Second-order bounds on the kinetic energy of germylene

Germylene, GeH₂, lies in the yz plane, with z pointing from Ge along the bisector of its two equal bonds. It has Ge–H = 1.60 Å and ∠HGeH = 91°. Ĥ is the Coulomb Hamiltonian of 6 electrons (28 more are frozen) in 6 orbitals: 8a₁² 4b₂² 9a₁² of Hartree–Fock (RHF) in cc-pVDZ, and the 3 virtual combinations closest to the STO-3G space. Its rounded integrals define a finite-basis problem, not the continuum one. Energies are in Eh, with totals counted from E(RHF) = −2076.444 Eh. The Fock levels are 8a₁ −0.673 (67% on Ge), 4b₂ −0.435 (62% on H), 9a₁ −0.337 (79% on Ge), 4b₁ 0.094 (100% on Ge), 5b₂ 0.347 (62% on Ge) and 10a₁ 0.446 (54% on Ge). Percentages are uncertified weights of orbitals on sets of like atoms and, below, of vectors in excitations i → a of the RHF determinant (only the largest are listed).

ψ is the lowest of 56 ¹A₁ states (in C₂v), and A is the kinetic energy, ½Σp² over the 6 active electrons (in Eh). Operators are projected on these states. Enclose ⟨A⟩ in ψ with a width quadratic in the error of the trial states φ: configuration interaction truncated by excitation rank. A sharp floor under the second level may be used. Bounds are rounded outwards. Widths are taken from the printed bounds; other table entries, intermediate steps and diagnostics use unrounded values.

As exceptions, shares of the width and ratios quoted in the text come from the printed numbers. The bound s on the sine of φ's angle to ψ is rounded up.

The one-electron matrix of A has the rounded eigenvalues 0.71, 0.821, 1.733, 2.108, 2.456, 2.872. Filling the unrounded ones from either end with 3 pairs gives A₋ = 6.52 ≤ A ≤ A₊ = 14.88. The second ¹A₁ level (90% 9a₁² → 4b₁²), rounded down, is β = 0.296. A verified Cholesky factorization of Ĥ − β plus a rank-one term proves that only ψ lies below it (this step needs the whole matrix, and is not timed below). Let E and a be the means in φ, r = (Ĥ − E)φ, σ = ‖r‖ and f = (A − a)φ. By Temple and Eckart, the sine of φ's angle to ψ is at most s = σ/√(σ² + (β − E)²).

For x ⊥ φ, subtracting [Ĥ, |x⟩⟨φ| − |φ⟩⟨x|] from A leaves ⟨A⟩ unchanged since ψ is an eigenstate (the hypervirial theorem). In φ, the mean becomes a′ = a − 2⟨r, x⟩ and the spread ρ = ‖f − Kx‖, where K is Ĥ − E projected off φ. Splitting ψ along and across φ then puts ⟨A⟩ between a′ ∓ 2sρ + s²(A∓ − a′ ∓ 2σ‖x‖), and solving Kx ≈ f removes the term linear in s.

CISDTQ has E = −0.0405 and σ = 0.004882, so s = 0.004882/√(0.004882² + 0.3365²) ≈ 0.0146. It has a = 7.75663, ‖f‖ = 1.246 and ⟨r, f⟩ = 3.81×10⁻⁷. On f, K has mean 0.76465 and root mean square 0.78573, so the best multiple is x = (0.76465/0.78573²) f = 1.24 f, with ρ = 1.246×√(1 − (0.76465/0.78573)²) ≈ 0.287. With x minimizing ρ among m vectors f, Kf, …:
m | ms | ρ | ‖x‖ | a′ | 2sρ | lower | upper
0 | – | 1.25 | 0 | 7.75663 | 0.0362 | 7.720 | 7.795
1 | 0.6 | 0.287 | 1.54 | 7.75663 | 0.00832 | 7.748 | 7.767
2 | 2 | 0.102 | 1.70 | 7.75683 | 0.00295 | 7.7536 | 7.7613
4 | 3 | 0.0217 | 1.74 | 7.75673 | 0.000628 | 7.7558 | 7.7589
8 | 4 | 0.00127 | 1.75 | 7.75672 | 3.68×10⁻⁵ | 7.7564 | 7.7583
16 | 6 | 4.55×10⁻⁷ | 1.75 | 7.75672 | 1.32×10⁻⁸ | 7.7564 | 7.7583

At m = 8 the bounds are 7.75672 − 3.68×10⁻⁵ − 0.000210×(1.237 + 0.017) and 7.75672 + 3.68×10⁻⁵ + 0.000210×(7.123 + 0.017). The two terms in ρ are then 3.9% of the width, against 97% at m = 0. The last x is 45% 8a₁ → 10a₁ and 39% 4b₂ → 5b₂, and its largest contributions to a′ − a are 8.0×10⁻⁵ (8a₁² 4b₂² 9a₁² → 4b₁² 5b₂² 10a₁²), −2.4×10⁻⁵ (8a₁² 4b₂² 9a₁ → 4b₁² 5b₂² 10a₁) and 1.8×10⁻⁵ (8a₁ 4b₂² 9a₁² → 4b₁² 5b₂² 10a₁).

Diagonalization gives 7.7567, from which these errors are counted. Each row uses the first m within 15% of its best width, and the last column divides its width by 0.113, the distance from RHF's 7.644 to the uncertified true 7.757 (A₋ or A₊ marks a bound no better than that):
φ | dimension | σ | s | error of a | of the last a′ | width at m = 0 | m used | lower | upper | relative width
RHF | 1 | 0.201 | 0.563 | −0.11 | −0.077 | 4.9 | 2 | 6.9 | 10.4 | 31
CISD | 20 | 0.0461 | 0.137 | −0.0087 | −0.0025 | 0.84 | 4 | 7.71 | 7.90 | 1.7
CISDT | 36 | 0.0444 | 0.132 | −0.0078 | −0.0024 | 0.80 | 4 | 7.72 | 7.89 | 1.5
CISDTQ | 52 | 0.00488 | 0.0146 | −0.00011 | −1.8×10⁻⁵ | 0.075 | 8 | 7.7564 | 7.7583 | 0.017
CISDTQ5 | 55 | 0.00465 | 0.0139 | −9.6×10⁻⁵ | −1.7×10⁻⁵ | 0.072 | 8 | 7.7564 | 7.7582 | 0.016

From CISD to CISDTQ5, s falls 9.9-fold, the plain width 12-fold and the corrected one 110-fold. The RHF value, 7.64377, is first excluded by CISD, and CISDTQ5 proves that correlation in this space raises ⟨A⟩ by 0.1126 to 0.1145 Eh. Of the uncertified shift, 0.113, changes of occupation (chiefly 4b₂ −0.027, 9a₁ −0.040, 4b₁ +0.035, 5b₂ +0.030 and 10a₁ +0.025) supply 0.091. The other 0.022 is off-diagonal, A_pq times the density matrix, with its largest terms from 8a₁–10a₁ (2×0.727×0.0177 ≈ 0.026), 4b₂–5b₂ (2×0.495×0.0129 ≈ 0.013) and 9a₁–10a₁ (2×0.213×(−0.0197) ≈ −0.0084).

Changing ∠HGeH from 91°, with new orbitals, CISDTQ5 gives:
∠HGeH | RHF | range | s | m | ρ | a′ | lower | upper
120° | 7.61 | [6.36, 14.9] | 0.018 | 8 | 0.0012 | 7.7272 | 7.7266 | 7.7295
140° | 7.56 | [6.18, 14.95] | 0.024 | 8 | 0.0028 | 7.6915 | 7.6904 | 7.6957
160° | 7.45 | [5.88, 14.96] | 0.036 | 8 | 0.0081 | 7.594 | 7.591 | 7.605

So ⟨A⟩ falls at each step from 91° to 160°.